Inner projections for two fermions on a ring, with dipolar repulsion

Two spin-polarized fermions on a ring have H = ½(p₁² + p₂²) + V, with V = 1/r³ along the chord r, for unit radius. E is the second level with total angular momentum 0.

Bounds are rounded outwards (lower ones down, upper ones up). Gaps come from the printed numbers.

Write the state as f(r) times the free state with momenta −1 and 1. On f, H = 1 + K + V, and means ⟨…⟩ have the weight r²(4 − r²)^(1/2) on [0, 2]. Here Krᵏ = ¼k(k + 4) rᵏ − k(k + 1) rᵏ⁻², so Kr = −2/r + (5/4)r and Kr² = −6 + 3r². Its levels are 0, 3, 8, 15, … ⟨Krᵏ⟩ = 0 and ⟨r⟩ = μ = (64/15)/π ≈ 1.358122 give ⟨r⁻¹⟩ = (5/8)μ, ⟨r²⟩ = 2, ⟨r³⟩ = (16/7)μ, ⟨r⁴⟩ = 5, ⟨r⁵⟩ = (128/21)μ, ⟨r⁶⟩ = 14 and ⟨r⁷⟩ = (4096/231)μ.

Schwarz's inequality gives V ≥ |g⟩⟨g|/⟨g²/V⟩ for any g. Choosing g = (K − ε)f makes this weaker repulsion solvable: it lifts as many of K's levels above ε as the quadratic form G = ⟨fg⟩ + ⟨g²/V⟩ has negative directions. Try f = 1 − (1/2)r², with Kf = 3 − (3/2)r² and 1/V = r³:
⟨f²⟩ = ⟨1 − r² + (1/4)r⁴⟩ = 1 − 2 + 5/4 = 1/4
⟨r³f²⟩ = ⟨r³ − r⁵ + (1/4)r⁷⟩ = (16/7)μ − (128/21)μ + (1024/231)μ = (48/77)μ.
So G ≈ 0.84662(ε − 3)² − 0.25000(ε − 3), negative from 3.000 to 3.295. Hence E − 1 ≥ 3.295.

At ε = 4.46, one of two levels must be lifted:
f = 1 − 5.919r + 3.406r²
g = 11.838/r − 24.896 + 18.99999r − 4.97276r²
⟨fg⟩ ≈ −1.1047
⟨g²/V⟩ ≈ 1.1018.
G ≈ −0.0029 < 0, so E − 1 ≥ 4.46. Bazley's projection on 2, 3, 4, 8 and 16 of K's eigenfunctions gives 3.535, 4.046, 4.338, 4.597 and 4.61918.

Building f from the first n of 1, r, r², …, with Rayleigh–Ritz in r, r², r³, …, encloses E − 1. Gaps are relative to V's shift of this level, about 1.62.
n | lower | upper | gap | time
3 | 4.46 | 4.66 | 12% | 10 ms
4 | 4.613 | 4.633 | 1.2% | 20 ms
6 | 4.6165 | 4.6202 | 0.23% | 30 ms
8 | 4.61889 | 4.61955 | 0.041% | 40 ms
12 | 4.619450 | 4.619480 | 0.0019% | 70 ms
16 | 4.6194538 | 4.6194570 | 0.00020% | 0.14 s
24 | 4.619456555 | 4.619456596 | 2.5×10⁻⁶% | 0.26 s
So 5.619456555 ≤ E ≤ 5.619456596.